Lattice gas on the trillium lattice, with V₁ and V₂

The infinite trillium lattice has sites (2,1,−1), (0,0,0), (−1,2,1), (1,−1,2), repeated with periods (4,0,0), (0,4,0) and (0,0,4), with metric R² = x² + y² + z². Each site has an occupation n = 0 or 1, and H = Σ V nᵢnⱼ, counting each pair once, with couplings labelled by symmetry class.

class | R² | example | pairs per site
1 | 6 | (2,1,−1) to (0,0,0) | 3
2 | 14 | (0,0,0) to (3,2,1) | 6

Bound the least energy per site E₀ at each density θ from 0 to 1/2, for (V₁, V₂) = (4, 3).

With spatial averages θ = ⟨n⟩ and P = ⟨nᵢnⱼ⟩, the energy per site is E = 3V₁P₁ + 6V₂P₂. An inequality that holds in every state of a small cluster can be averaged over all the cluster's symmetry images. That makes it a linear constraint on these moments in any configuration, periodic or not. Below, a, b, c, … are the values on a cluster's sites, in order, and brackets give the classes of their pairs. Coexisting domains of two structures attain the chord between their points (θ, E). Kanamori's method proves a chord to be E₀ by writing E minus the chord as a sum of nonnegative terms.

For (4, 3), E = 12P₁ + 18P₂. A search of periodic cells suggests these structures, with moments (θ, P₁, P₂):
I: the empty lattice; (0, 0, 0); E = 0
II: particles only where x ≡ 3 mod 4 (4-site cell, space group R32); (1/4, 0, 0); E = 0
III: particles only at (2,1,−9), (2,1,−5), (2,1,−1), (0,0,0), (0,4,0), (−5,−2,1), (−1,−2,1), (3,10,1), (0,0,4), with periods (4,0,4), (0,4,4), (8,8,−8) (24-site cell, space group P3₁21); (3/8, 1/8, 1/24); E = 9/4
IV: particles only where z ≡ 0 mod 2 (4-site cell, space group C222₁); (1/2, 1/6, 1/6); E = 5

Chord I–II is exact, as E = 12P₁ + 18P₂ ≥ 0.
On the tetrahedron a (0,0,0), b (3,2,1), c (1,3,2), d (2,1,3) [bc, bd, cd in class 1; ab, ac, ad in 2], the integer N = a+b+c+d has ⟨N⟩ = 4θ and ⟨N²⟩ = 4θ + 6P₁ + 6P₂, so (N−1)(N−2) ≥ 0 gives L₁ = 1 − 4θ + 3P₁ + 3P₂ ≥ 0.
On the triangle a (4,0,0), b (−1,−2,1), c (1,3,2) [ac in a further class 4, with R² = 22; ab, bc in a further class 5, with R² = 30], (a−b+c)(a−b+c−1) ≥ 0 gives θ + P₄ − 2P₅ ≥ 0. On the tetrahedron a (2,1,−1), b (0,0,0), c (3,−2,1), d (1,3,2) [ab in 1; ac, ad, bc, bd in 2; cd in 5], N = a+b+c+d has ⟨N⟩ = 4θ and ⟨N²⟩ = 4θ + 2P₁ + 8P₂ + 2P₅, so (N−1)(N−2) ≥ 0 gives 1 − 4θ + P₁ + 4P₂ + P₅ ≥ 0. On a (1,−1,−2), b (1,3,−2), c (0,0,0), d (4,0,0), e (3,2,1) [ac, de in 1; ad, bc, be, ce in 2; ab, cd in a further class 3, with R² = 16; ae, bd in 4], N = b+c+e−a−d has ⟨N⟩ = θ and ⟨N²⟩ = 5θ − 4P₁ + 8P₂ − 4P₃ − 4P₄, so N(N−1) ≥ 0 gives θ − P₁ + 2P₂ − P₃ − P₄ ≥ 0. On a (2,−3,−1), b (0,0,0), c (4,0,0), d (3,2,1), e (1,−1,2) [be, cd in 1; ab, ac, ae, bd, ce, de in 2; bc in 3; ad in 5], N = a+b+c+d+e has ⟨N⟩ = 5θ and ⟨N²⟩ = 5θ + 4P₁ + 12P₂ + 2P₃ + 2P₅, so (N−1)(N−2) ≥ 0 gives 1 − 5θ + 2P₁ + 6P₂ + P₃ + P₅ ≥ 0. Adding these four cancels P₃, P₄ and P₅ and leaves L₂ = 2 − 7θ + 2P₁ + 12P₂ ≥ 0.
Chord II–III is not proved: E − (18θ − 60/13) = (48/13)L₁ + (6/13)L₂ + (18/13)P₂ ≥ 0 falls 3/26 short, at moments (4/13, 1/13, 0) for which no structure was found.
On (1,3,−2), (0,0,0), (3,2,1) [all pairs in class 2], (a+b+c−1)(a+b+c−2) ≥ 0 gives L₃ = 1 − 3θ + 3P₂ ≥ 0.
Chord III–IV is exact, as E − (22θ − 6) = 4L₁ + 2L₃ ≥ 0.

A linear program at fixed θ also bounds E₀, starting from the range that the one-site moment leaves each term alone (Fréchet's inequalities). The table gives its bound at the θ of II, III and IV as larger clusters are admitted, and the worst gap there, relative to the 5/2 by which IV beats a random arrangement with the same θ, which has E = 15/2.

θ | 1/4 | 3/8 | 1/2 | gap
each term alone (Fréchet) | 0 | 0 | 0 | 200%
plus L on ≤ 3 sites | 0 | 3/4 | 3 | 80%
plus L on ≤ 4 sites | 0 | 9/4 | 5 | 0
plus L on ≤ 5 sites | 0 | 9/4 | 5 | 0

The searches whose results were kept took 0.3 s, with candidate clusters and inequalities already listed.